The anatomy of a DQG certificate for AlS⁻ at 4.2 Å, (10e, 8o)

The bond is stretched from 2.09 to 4.2 Å. H is the Coulomb Hamiltonian of 10 electrons in the 8 natural orbitals of a ¹A₁ CASSCF/cc-pVTZ solution, with 10 inner orbitals (6 a₁, 2 b₁, 2 b₂) kept full. This finite model is defined by its integrals in double precision, and its lower bounds say nothing about the continuum.

Orbitals (C2v labels; main atomic weights):
1 (a₁): S 3sσ
2 (b₂): S 3pπ
3 (a₁): S 3pσ
4 (a₁): Al 3sσ
5 (b₁): π; S 3p 51%, Al 3p 48%
6 (b₁): π*; Al 3p 50%, S 3p 49%
7 (b₂): Al 3pπ
8 (a₁): Al 3p

The determinant Φ with occupations |22222000⟩ lies at −639.3058 hartree. E is H's lowest singlet eigenvalue, in millihartree (mEh) from there, and −E will be called the correlation energy. Which spin and symmetry blocks of the D, Q and G conditions carry the lower bound, and which squares hold its slack?

Energy bounds are rounded outwards (lower ones down, upper ones up). The gaps and percentages that follow come from the printed numbers, except the channels' shares in Φ and Ψ, which are rounded to add up to 100%.

⟨H⟩ is linear in the one- and two-electron density matrices (the moments), so its minimum under conditions that every state obeys is a lower bound, here certified in interval arithmetic. The minimizing moments are called the optimum. With annihilators a, occupations n = a†a and their total N, ⟨B†B⟩ ≥ 0 for any linear combination B of monomials aa (D), a†a† (Q) or a†a (G). For aaa (T1) or a†aa (T2), the three-electron terms cancel in ⟨B†B + BB†⟩ ≥ 0. T2′ is ⟨B†B + CC†⟩ ≥ 0, where C is of type a†aa and B adds single annihilators to it. The moments are spin-invariant, and obey the sum rules ⟨X(N − 10)⟩ = ⟨XS_z⟩ = 0 for X = 1 or a†a. So the 10 electrons form 15 singlet and 30 triplet pairs, and the 6 holes 6 and 9. The singlet operators are P(p,q) = (a_p↑a_q↓ + a_q↑a_p↓)/√2, P(p,p) = a_p↑a_p↓ and C(p,q) = (a†_p↑a_q↑ + a†_p↓a_q↓)/√2, and the triplets are represented by R(p,q) = a_p↑a_q↑ and M(p,q) = a†_p↑a_q↓. Each condition thus splits into a singlet and a triplet channel, which are matrices with a row for each operator.

Full CI (328 ¹A₁ functions) gives a state Ψ with the leading weights |22222000⟩ 0.532, |22220200⟩ 0.416, |22211101⟩ 0.014, |22202020⟩ 0.013, |22200220⟩ 0.010, |22202002⟩ 0.0074 and occupations 2.000, 2.000, 1.998, 1.912, 1.121, 0.880, 0.048, 0.042. With such a weight, Φ may lie well above the Hartree–Fock determinant, which would make relative gaps look smaller. Another singlet lies only about 6.9 mEh higher, so an optimum may resemble a mixture of states more than Ψ. Ψ proves E ≤ −138.4183 and is numerically exact, so a lower bound's gap to that is its own slack. DQG gives E ≥ −145.75 in 0.4 s, a gap of 7.3317 mEh, or 5.3% of the correlation energy.

The multipliers found write H − L = Σ w B†B, with L the bound and w ≥ 0 in mEh, up to the sum rules and the spin average. So in Φ the squares add up to −L = 145.75 mEh. These are the largest, with the leading terms of each normalized B (all such details are uncertified).
block | terms of B that annihilate Φ | its other terms | w | ⟨B†B⟩ in Φ | product
G singlet A₁ | 0.44 C(7,7) + 0.41 C(8,8) − 0.38 C(5,6) + … | 0.48 C(4,4) − 0.34 C(6,5) − 0.26 C(2,2) − 0.22 C(3,3) + … | 817 | 0.12 | 98.0
Q singlet A₁ | 0.95 P†(4,4) − 0.15 P†(5,6) + … | 0.18 P†(7,7) + 0.13 P†(8,8) + 0.10 P†(6,6) | 243 | 0.058 | 14.1
D singlet A₁ | 0.73 P(8,8) + 0.49 P(7,7) + 0.43 P(4,8) + … | 0.20 P(4,4) + 0.05 P(5,5) + … | 126 | 0.041 | 5.17
Q singlet A₁ | 0.67 P†(5,6) + 0.52 P†(5,5) − 0.21 P†(1,1) + … | 0.43 P†(6,6) | 26.9 | 0.19 | 5.11
That is 84% of the sum.

In Ψ they add up to the gap, and the bound would be exact if every B annihilated Ψ. These are the largest there.
block | terms of B that annihilate Φ | its other terms | w | ⟨B†B⟩ in Ψ | product
G singlet B₁ | 0.61 C(4,6) − 0.58 C(4,5) − 0.34 C(6,8) + … | 0.14 C(8,5) + 0.09 C(6,4) | 156 | 0.015 | 2.34
G triplet A₁ | 0.91 M(4,4) − 0.30 M(8,8) − 0.17 M(7,7) + … | −0.02 M(6,5) + … | 235 | 0.0060 | 1.41
Q singlet A₁ | 0.95 P†(4,4) − 0.15 P†(5,6) + … | 0.18 P†(7,7) + 0.13 P†(8,8) + 0.10 P†(6,6) | 243 | 0.0031 | 0.753
G singlet A₁ | 0.44 C(7,7) + 0.41 C(8,8) − 0.38 C(5,6) + … | 0.48 C(4,4) − 0.34 C(6,5) − 0.26 C(2,2) − 0.22 C(3,3) + … | 817 | 0.00078 | 0.637
That is 70% of the sum.

Each channel's share of those two sums, over all its squares before rounding, and the bound without it:
channel | rows | in Φ | in Ψ | E ≥ without it | factor on the gap
D singlet | 36 | 4% | 5% | −151.21 | ×1.74
D triplet | 28 | < 1% | < 1% | −145.75 | ×1.00
Q singlet | 36 | 20% | 18% | −190.3 | ×7.08
Q triplet | 28 | < 1% | 2% | −146.76 | ×1.14
G singlet | 64 | 75% | 53% | −537 | ×54.4
G triplet | 64 | 1% | 22% | −150.68 | ×1.67

Without the G singlet, the optimum violates G, for example on orbitals 5 [π], 6 [π*] and 7 [Al 3pπ]. Take B₁ = n₇↓, B₂ = a†₆↓a₅↓ and B₃ = a†₅↑a₆↑.
rounded mean of | Ψ | optimum
B₁†B₁ = n₇↓ | 0.024 | 0.496
B₂†B₂ = n₅↓(1−n₆↓) = n₅↓ − n₅↓n₆↓ | 0.555 | 0.437
B₃†B₃ = (1−n₅↑)n₆↑ = n₆↑ − n₅↑n₆↑ | 0.435 | 0.348
B₁†B₂ = n₇↓a†₆↓a₅↓ | 0.000 | 0.237
B₁†B₃ = n₇↓a†₅↑a₆↑ | 0.000 | 0.247
B₂†B₃ = a†₅↓a₆↓a†₅↑a₆↑ = a†₅↑a†₅↓a₆↓a₆↑ | −0.488 | −0.441
For B = B₁ − B₂ − B₃, the last column gives ⟨B†B⟩ = 0.496 + 0.437 + 0.348 − 2×0.237 − 2×0.247 − 2×0.441 = −0.569, against 0.038 in Ψ.

Without the Q singlet, the optimum violates Q, for example on orbital 2 [S 3pπ]. For B = a†₂↑a†₂↓, B†B = (1−n₂↑)(1−n₂↓) = 1 − n₂↑ − n₂↓ + n₂↑n₂↓ has the rounded mean 0.000 in Ψ, but −0.095 in that optimum.

Without the D singlet, the optimum violates D, for example on orbitals 5 [π], 6 [π*] and 7 [Al 3pπ]. Take B₁ = a₅↓a₅↑, B₂ = a₆↓a₆↑ and B₃ = a₇↓a₇↑.
rounded mean of | Ψ | optimum
B₁†B₁ = n₅↑n₅↓ | 0.553 | 0.563
B₂†B₂ = n₆↑n₆↓ | 0.432 | 0.410
B₃†B₃ = n₇↑n₇↓ | 0.024 | 0.012
B₁†B₂ = a†₅↑a†₅↓a₆↓a₆↑ | −0.488 | −0.429
B₁†B₃ = a†₅↑a†₅↓a₇↓a₇↑ | −0.001 | −0.040
B₂†B₃ = a†₆↑a†₆↓a₇↓a₇↑ | 0.001 | −0.063
For B = B₁ + B₂ + 2B₃, the last column gives ⟨B†B⟩ = 0.563 + 0.410 + 4×0.012 − 2×0.429 − 4×0.040 − 4×0.063 = −0.249, against 0.105 in Ψ.

Without the G triplet, the optimum violates G, for example on orbital 4 [Al 3sσ]. For B = a†₄↑a₄↓, B†B = (1−n₄↑)n₄↓ = n₄↓ − n₄↑n₄↓ has the mean 0.007 in Ψ, but −0.033 in that optimum.

Without the Q triplet, the optimum violates Q, for example on orbitals 2 [S 3pπ] and 3 [S 3pσ]. For B = a†₂↑a†₃↑, B†B = (1−n₂↑)(1−n₃↑) = 1 − n₂↑ − n₃↑ + n₂↑n₃↑ has the rounded mean 0.000 in Ψ, but −0.008 in that optimum.

Dropping a single symmetry block of G gives these lower bounds, and factors on the gap.
symmetry | rows | singlet | triplet
A₁ | 24 | −537 (×54.4) | −150.59 (×1.66)
A₂ | 8 | −145.75 (×1.00) | −145.77 (×1.00)
B₁ | 16 | −149.60 (×1.53) | −145.77 (×1.00)
B₂ | 16 | −147.10 (×1.18) | −145.86 (×1.02)

Adding three-index channels to DQG, one at a time:
added | rows | E ≥ | gap closed | seconds
T1 doublet | 168 | −141.28 | 61% | 0.8
T1 quartet | 56 | −145.67 | 1.1% | 0.6
T2′ doublet | 520 | −138.5497 | 98% | 4.0
T2′ quartet | 224 | −142.70 | 42% | 0.9
all four | 968 | −138.5440 | 98% | 4.9